Is there a complete gap above band 1 of a rectangular lattice with plane group p2mm?

An atom in the infinite continuum has H = −∇² + V with

V = 0.6 cos x + 0.3 cos y − 0.5 cos x cos y.

The coordinates are the phases bᵢ·r of the cell's reciprocal basis, so ∇² = ∂x² + 2∂y², with energies in units of ħ²b₁²/2m. Reciprocal vectors G = (h, j) have integer entries, and |G|² = h² + 2j². Bound Δ = min E₂(k) − max E₁(k), over the whole Brillouin zone of the primitive cell.

Bounds are rounded outwards (lower ones down, upper ones up), and squared distances are rounded up. Percentages and bounds on Δ come from the printed numbers, unless marked “before rounding” or “by slope”.

Term by term, V ≥ v = −(0.6×1 + 0.3×1 + 0.5×1) = −1.4. Treated as separate oscillators (uncertified), the wells give Δ ≈ 1.5.

well at (in units of π) | per primitive cell | V | curvatures κ | quanta √(2κ) | lowest level
(1, 1) | 1 | −1.40 | 1.10, 1.60 | 1.48, 1.79 | 0.24

Symmetry and time reversal leave 1/4 of the zone, a quadrilateral with corners Γ = (0, 0), X = (1/2, 0), Y = (0, 1/2) and S = (1/2, 1/2), where |k|² ≤ 3/4. Plane waves up to a cutoff give upper bounds. On the rest H(k) ≥ d(G) = (|G| − |k|max)² − 1.4. If every d exceeds 1.1, subtracting Σ V|G⟩⟨G|V/(d − 1.1) over them (Schur) gives a lower matrix, whose levels below 1.1 are lower bounds at every k. Where a coarse search puts the edges, the two matrices give:

G² up to | waves | least d | E₁ at S | E₂ at X
4 | 11 | (√6 − 0.866)² − 1.4 ≈ 1.11 | [−20.880, 0.110] | [−18.703, 0.490]
11 | 27 | (√12 − 0.866)² − 1.4 ≈ 5.4 | [0.0771, 0.0790] | [0.482351, 0.482397]
22 | 51 | (√24 − 0.866)² − 1.4 ≈ 14.9 | [0.077830, 0.077831] | [0.482376, 0.482377]

With 51 waves, the symmetry points and corners show that Δ ≤ 0.483 − 0.077 = 0.406:

k | levels for V = 0 | E₁ | E₂
Γ | 0, 1 (×2) | [−0.242, −0.241] | [0.933, 0.934]
X | 1/4 (×2) | [−0.184, −0.183] | [0.482, 0.483]
Y | 1/2 (×2) | [0.038, 0.039] | [0.571, 0.572]
S | 3/4 (×4) | [0.077, 0.078] | [0.685, 0.686]

In between, use that H(k) − |k|² is affine in k. Cut the domain into six cells and freeze the lowest state of each centre. Its energy is at least E₁ and convex in k, so the corners prove E₁ ≤ 0.191:

corners | top Ritz value there
Γ, Y, (1/4, 1/4) | −0.204, 0.187, −0.094
Γ, X, (1/4, 1/4) | −0.194, −0.106, −0.100
(1/4, 1/4), Y, (1/4, 1/2) | −0.031, 0.097, 0.104
(1/4, 1/4), (1/4, 1/2), S | −0.023, 0.103, 0.155
(1/4, 1/4), X, (1/2, 1/4) | −0.073, −0.161, −0.068
(1/4, 1/4), (1/2, 1/4), S | −0.064, −0.062, 0.191

For E₂, cut the domain afresh, and in each cell add to the lower matrix a large multiple of the projector on the centre's lowest state. That has rank one, so the least eigenvalue μ is still at most E₂. For any point c, μ − |k − c|² is concave in k, so its least value at the corners bounds the whole cell. With rounded entries this gives E₂ ≥ 0.443, as the worst cell keeps the better bound that the same test gave on a larger cell, from which it was cut:

corners | μ there | c | squared distance to c | least difference | bound kept from a larger cell
Γ, Y, (1/4, 1/4) | 0.929, 0.432, 0.727 | Y | 0.500, 0, 0.188 | 0.429 | 0.443 on Γ, Y, S
Γ, (1/4, 0), (1/4, 1/4) | 0.918, 0.623, 0.733 | (0.25, 0.02) | 0.064, 0.001, 0.106 | 0.622 | –
(1/4, 0), X, (1/4, 1/4) | 0.620, 0.444, 0.737 | X | 0.063, 0, 0.188 | 0.444 | –
(1/4, 1/4), Y, S | 0.736, 0.534, 0.635 | (0.15, 0.5) | 0.135, 0.023, 0.123 | 0.511 | –
(1/4, 1/4), X, (1/2, 1/4) | 0.710, 0.471, 0.593 | X | 0.188, 0, 0.125 | 0.468 | –
(1/4, 1/4), (1/2, 1/4), S | 0.701, 0.595, 0.582 | (0.5, 0.39) | 0.102, 0.040, 0.025 | 0.555 | –

Conversely, E₁ ≥ 0.07783044 at S and E₂ ≤ 0.48237659 at X, so Δ ≤ 0.40454615. The slack is the distance to that, as a share of its size. Now bisect the worst cell repeatedly, each half keeping its parent's bound if that is better. Here the corner values and distances aren't rounded. For comparison, the last column uses only that √(E + 1.4) has slope at most 1 in k, with at least as many cells.

cells | max E₁ ≤ | min E₂ ≥ | Δ ≥ | slack | time | Δ ≥, by slope
2 + 2 | 0.304 | 0.343 | 0.039 | 90% | 11 ms | −1.917
6 + 6 | 0.191 | 0.443 | 0.252 | 38% | 46 ms | −0.834
24 + 24 | 0.0851 | 0.4822 | 0.3971 | 1.8% | 0.2 s | −0.145
100 + 100 | 0.07783126 | 0.48237653 | 0.40454527 | 0.00022% | 0.8 s | 0.239

So 0.40454527 ≤ Δ ≤ 0.40454615, and the gap is complete. Before rounding, the cutoff's uncertainty in the two levels behind the upper bound makes up 48% of this interval. Discarding the cells whose bounds rule them out puts the maximum within 0.0051 of S and the minimum within 0.00035 of X, up to symmetry, so the gap is indirect. The oscillator estimate is about 3.7 times the gap.

The same proof at other depths gives:

V scaled by | max E₁ | min E₂ | Δ
0.25 | [0.599, 0.600] | [0.321, 0.322] | [−0.279, −0.277]
0.5 | [0.436, 0.438] | [0.385, 0.386] | [−0.053, −0.050]
0.75 | [0.262, 0.263] | [0.439, 0.440] | [0.176, 0.178]
1 | [0.07783044, 0.07783126] | [0.48237653, 0.48237659] | [0.40454527, 0.40454615]

The gap opens between 0.5 and 0.75 times this depth.